Zero-point isotope shift between ²³Na¹⁴N⁻ and ²³Na¹⁵N⁻

The ⁴Σ⁻ state of ²³Na¹⁴N⁻, not rotating and with electron spin ignored, is modelled in cm⁻¹ on the whole line by

H = −4.35852 d²/dx² + V, V = 5840y² + 200y⁴ − 100y⁵, y = 1 − e⁻ˣ < 1.

Here x = 1.5(r − 2.339) for a bond length r in Å, and the reduced mass 8.70242 u gives the kinetic coefficient K = 4.35852. V was fitted to B3LYP/def2-TZVPPD energies from 2.03 to 2.98 Å (rms error 2 cm⁻¹ about its unrounded minimum) and made to keep a single well outside that range; the rounded numbers define H.

For ²³Na¹⁵N⁻ (reduced mass 9.07739 u) V is the same and K = 4.17848. With E(K) the lowest eigenvalue, bound Δ = E(4.35852) − E(4.17848), and the rms spread of r in ²³Na¹⁴N⁻. All claims are about this model, not about experiment.

Bounds, including derived ones and any figure marked "at least", are rounded outwards (lower ones down, upper ones up). Percentages of Δ come from the printed bounds, and ⟨V⟩ is the printed upper bound less the kinetic energy.

Sturm's theorem gives V ≥ 5845y² − 0.034, a Morse curve, so at each K used below

E(K) ≥ √(5845K) − K/4 − 0.034.

This is 158.4869 for ²³Na¹⁴N⁻ and 155.2006 for ²³Na¹⁵N⁻. The state exp(−px − be⁻ˣ) has kinetic energy Kp/2. For ²³Na¹⁴N⁻, p = 36.2 and b = 36.7 give 78.889212 and ⟨V⟩ ≈ 79.675633, so E ≤ 158.564845, with energy variance 0.1258. For ²³Na¹⁵N⁻, p = 36.9 and b = 37.4 give 77.092956 and ⟨V⟩ ≈ 78.182324, so E ≤ 155.275280, with energy variance 0.1180. From V ≥ 5860y² − 1, the next levels are at least 468.6 and 459. Temple's inequality subtracts 0.1258/310.04 and 0.1180/303.72, leaving the lower bounds 158.564438 and 155.274891.

Subtracting gives 3.21 ≤ Δ ≤ 3.37 with the Morse bound. But H is linear in K, so E(K) is concave, and the slope Δ/0.18004 lies between those of chords reaching a distance h further out on either side, to fictitious masses. Errors in E are then multiplied by 0.18004/h, while curvature costs more as h grows. With h = 0.2, the Morse formula gives E(4.55852) ≥ 162.0579 and E(3.97848) ≥ 151.4647, so

(162.0579 − 158.564845)/0.2 ≤ Δ/0.18004 ≤ (155.27528 − 151.4647)/0.2, or 3.14 ≤ Δ ≤ 3.44.

The table repeats this with three grades of bound on E, each also calculated at the fictitious masses. The last multiplies the trial state by a sextic in y (8 ms per mass), which gives [158.5646734, 158.5646735] and [155.2751532, 155.2751533] for the two real ones.

Δ from | Morse | Temple | Temple, 7 functions
subtraction | [3.21, 3.37] | [3.28915, 3.28996] | [3.2895201, 3.2895203]
h = 2 | [2.93, 3.88] | [2.94, 3.87] | [2.94, 3.87]
h = 0.6 | [3.12, 3.48] | [3.14, 3.46] | [3.14, 3.46]
h = 0.2 | [3.14, 3.44] | [3.21, 3.37] | [3.21, 3.37]
h = 0.04 | [2.89, 3.67] | [3.245, 3.335] | [3.247, 3.334]
h = 0.008 | [1.4, 5.1] | [3.244, 3.334] | [3.253, 3.327]

With the Morse bound, subtraction (4.9% of Δ) beats the best chords (9.1%, at h = 0.2). With Temple's, subtraction (0.025% of Δ) beats the best chords (2.7%, at h = 0.04). With 7 functions, subtraction (6.1×10⁻⁶% of Δ) beats the best chords (2.2%, at h = 0.008). The table's best ends give 3.2895201 ≤ Δ ≤ 3.2895203 cm⁻¹. The harmonic rule √5840·(√4.35852 − √4.17848) = 3.32991 is too high by at least 0.040; less the Morse term 0.18004/4 it is 3.28490, too low by at least 0.0046.

The slope dE/dK is ⟨−d²/dx²⟩. Chords to K = 4.35852 ± 0.004, with 11 functions, put it between 18.0738 and 18.0823, so Heisenberg's inequality gives Var x ≥ 1/(4·18.0823). In the other direction, the sum rule Σₙ(Eₙ − E₀)|x₀ₙ|² = 4.35852 gives Var x ≤ 4.35852/(E₁ − E₀). From V ≥ 5870y² − 2, E₂ ≥ 770, and Lehmann's method with 10 functions proves E₁ − E₀ ≥ 310.793. Dividing by the scale 1.5 Å⁻¹, the rms spread of r in ²³Na¹⁴N⁻ lies in [7.838, 7.895] pm. A grid solution has 7.867 pm, with 1.4% of the sum rule beyond n = 1 (both uncertified). The harmonic value 7.7916 pm is too low by at least 0.046 pm.

Gaps and ratios use the printed bounds unless stated. Intermediate decimals and uncertified values are each rounded from full precision.